An electron outside a charged metal sphere

The sphere has radius a = 3 and charge 1, and the electron has ℓ = 2. At height z, with the centrifugal term included, v = 0.25/z − 0.25/(z + 6) − 4.5/(z + 3)² + 1/(z + 3). In atomic units H = −½ d²/dz² + V on the continuum z > 0, with a hard wall at 0 and V = −v. Enclose E, the second level.

Bounds are rounded outwards (lower ones down, upper ones up). Gaps come from the printed numbers.

Near 0, v ≈ 0.25/z − 5/24, and far out v ≈ 1/(z + 3) − 3/(z + 3)² + 13.5/(z + 3)⁴.

Some values, each from the unrounded v:
z | z·v | V
0.5 | 0.190 | −0.380
2 | 0.228 | −0.114
5 | 0.410 | −0.0820
9 | 0.569 | −0.0632
10 | 0.597 | −0.0597
20 | 0.757 | −0.0379
30 | 0.827 | −0.0276
50 | 0.890 | −0.0178
90 | 0.937 | −0.0104

Temple's E ≥ ⟨H⟩ − variance/(ρ − ⟨H⟩) needs a floor ρ under all but two levels. Counting nodes in a staircase below V gives ρ = −0.0205.

Lehmann's and Ritz's bounds from z (1 + (α − 0.25)z)exp(−αz), with a geometric sequence of α chosen afresh in each row. The moments (uncertified) are Ritz's, and the variance is that of the mixture with the highest Temple bound. Gaps are relative to the binding at the best upper bound.
functions | first α | ratio | ⟨z⟩ | ⟨v⟩ | variance | lower | upper | gap/binding | seconds, given the α
2 | 0.15 | 3 | 20.4 | 0.0448 | 1.5e-5 | −0.0324 | −0.0306 | 0.058 | 0.02
3 | 0.2 | 1.5 | 18.9 | 0.0451 | 2.3e-6 | −0.03145 | −0.03124 | 0.0067 | 0.02
4 | 0.2 | 1.5 | 18.8 | 0.0455 | 6.7e-7 | −0.031315 | −0.031251 | 0.0020 | 0.02
6 | 0.2 | 1.3 | 18.4 | 0.0461 | 1.4e-7 | −0.0312757 | −0.0312684 | 2.3e-4 | 0.03
9 | 0.2 | 1.2 | 18.3 | 0.0461 | 1.5e-8 | −0.03127247 | −0.03127206 | 1.3e-5 | 0.04
13 | 0.09 | 1.3 | 18.3 | 0.0461 | 7.5e-11 | −0.0312721087 | −0.0312721027 | 1.9e-7 | 0.05

So −0.0312721087 ≤ E ≤ −0.0312721027. Half of the variance comes from z < 13 with two functions, and from z < 60 with 13. The state is bound by about 851 meV, 0.97 nm above the wall on average.

Some low levels:
level | lower | upper
1 | −0.056920 | −0.056919
2 | −0.031273 | −0.031272
3 | −0.019899 | −0.019898
4 | −0.013797 | −0.013796